Completing the square for He₂H₆⁹⁺ as a centred pentagonal bipyramid

Nucleus 1 (charge 1) is at (0,0,0); nuclei 2–6 (charge 1) are at height z = 0, 1.5 from the z axis, at azimuths 0°, 72°, …, 288°; nucleus 7 (charge 2) is at (0,0,1.5); nucleus 8 (charge 2) is at (0,0,−1.5). They are held fixed. An electron in ℝ³, at distances r₁, …, r₈ from them, has H = −½Δ − 1/r₁ − … − 1/r₆ − 2/r₇ − 2/r₈ in atomic units. We bound its ground energy E from below by an inequality that holds point by point.

Bounds are rounded outwards (lower ones down, upper ones up). Gaps, and the percentages of them closed, come from the printed numbers.

For any real vector field F, ‖∇ψ + Fψ‖² ≥ 0 shows that E is at least the infimum of W = V + ½div F − ½|F|², V being H's potential. With unit vectors uᵢ pointing away from the nuclei, div uᵢ = 2/rᵢ. So F = u₁ + u₂ + u₃ + u₄ + u₅ + u₆ + 2u₇ + 2u₈ cancels V exactly, but reaches |F| = 10 far away and proves only E ≥ −50.

The point group D₅h makes the sites within {2–6} and {7,8} equivalent. The distances are
site | to 1 | to 2 | to 3 | to 4 | to 5 | to 6 | to 7 | to 8
1 | 0 | 1.5 | 1.5 | 1.5 | 1.5 | 1.5 | 1.5 | 1.5
2 | 1.5 | 0 | 1.76 | 2.85 | 2.85 | 1.76 | 2.12 | 2.12
7 | 1.5 | 2.12 | 2.12 | 2.12 | 2.12 | 2.12 | 0 | 3

Keep those cusps but let F = Σ fᵢuᵢ weaken with tᵢ = rᵢ/(rᵢ + 1.5). Then V + ½div F = Σ [(fᵢ − Zᵢ)/rᵢ + ½uᵢ·∇fᵢ], Zᵢ being the charges. Tuning the coefficients, and then searching among round ones nearby, gives
f₁ = 1 − t₁ + 0.6t₁² − 1.7t₁(t₂+t₃+t₄+t₅+t₆) + 1.5t₁(t₇+t₈),
f₂ = 1 − 2.6t₂ − 1.3t₂² − 3.1t₂t₁ + 0.2t₂(t₃+t₆) + 1.7t₂(t₄+t₅) + 0.8t₂(t₇+t₈),
f₇ = 2 − 2.2t₇ − 0.7t₇² + 2t₇t₁ + 0.9t₇(t₂+t₃+t₄+t₅+t₆) + 0.1t₇t₈,
and the others by symmetry. Far away every t is 1, so Σ fᵢ = (−4.9) + 5×(−0.6) + 2×5.7 = 3.5 and W = −6.125. At some nearer points, in floating point, with W from the two rounded columns before it:
point | all tᵢ | all fᵢ | V + ½div F | ½F² | W
midway 1–2 | 0.33 0.33 0.49 0.59 0.59 0.49 0.53 0.53 | −0.15 0.66 0.31 −0.14 −0.14 0.31 2.21 2.21 | −5.814 | 0.529 | −6.343
midway 1–7 | 0.33 0.53 0.53 0.53 0.53 0.53 0.33 0.60 | −0.30 0.17 0.17 0.17 0.17 0.17 2.22 2.27 | −6.020 | 0.010 | −6.030
midway 2–3 | 0.45 0.37 0.37 0.59 0.64 0.59 0.56 0.56 | −0.53 0.53 0.53 −0.20 −0.56 −0.20 2.38 2.38 | −5.174 | 1.275 | −6.449
midway 2–7 | 0.41 0.41 0.52 0.60 0.60 0.52 0.41 0.61 | −0.55 0.44 0.15 −0.22 −0.22 0.15 2.33 2.39 | −5.354 | 1.080 | −6.434
midway 2–4 | 0.24 0.49 0.41 0.49 0.56 0.56 0.51 0.51 | 0.16 0.43 0.61 0.43 0.16 0.16 2.11 2.11 | −5.943 | 0.576 | −6.519
At a nucleus W stays finite, but can depend on the direction of approach: −6.49 at 1, −5.99 ± 0.45 at 2 and −6.35 ± 0.05 at 7. The lowest value that a search finds is −6.558, at the distances 0.42, 1.2, 1.2, 1.7, 1.9, 1.7, 1.7, 1.4 from the nuclei. Points prove nothing between them, so interval arithmetic covers space, up to symmetry, with about 80000 boxes, and proves W ≥ −6.56 in all of them and beyond. Hence E ≥ −6.56.

W is concave in the coefficients, so tuning them is a convex problem. The proved floors below come from unrounded coefficients, tuned with a penalty on their size and a margin far away to spare boxes; the last column is the optimum without those, on sample points and uncertified. If ten million boxes give no proof, the penalty is raised, and the table counts only the last try. Gaps are measured from the top of −6.3996 ≤ E ≤ −6.3948, which 20 Sturmian shells give in 2.0 s.
terms in fᵢ | coefficients | E ≥ | gap/(−E) | boxes | time | optimum
tᵢ | 3 | −8.51 | 33% | 2000 | 0.3 s | −8.42
up to tᵢ² | 6 | −7.49 | 17% | 1000000 | 2.0 s | −7.46
up to tᵢ⁴ | 12 | −6.78 | 6.0% | 1000000 | 2.7 s | −6.73
up to tᵢ², tᵢtⱼ | 15 | −6.52 | 2.0% | 300000 | 2.9 s | −6.47
up to tᵢ³, tᵢtⱼ | 18 | −6.481 | 1.3% | 2000000 | 16 s | −6.430
up to tᵢ⁴, tᵢtⱼ, tᵢ²tⱼ, tᵢtⱼ² | 39 | −6.439 | 0.69% | 4000000 | 33 s | −6.406

From the optimum −7.46, two more powers of tᵢ close 69% of the gap, and the products tᵢtⱼ instead close 93%. Leaving out one product and its symmetric partners lowers the optimum −6.47 to −6.49 for t₁t₇ (1.5 apart), but widens the fourth row's optimal gap by under a fifth for t₁t₂ (1.5 apart), t₂t₃ (1.76 apart), t₂t₄ (2.85 apart), t₂t₇ (2.12 apart) or t₇t₈ (3 apart).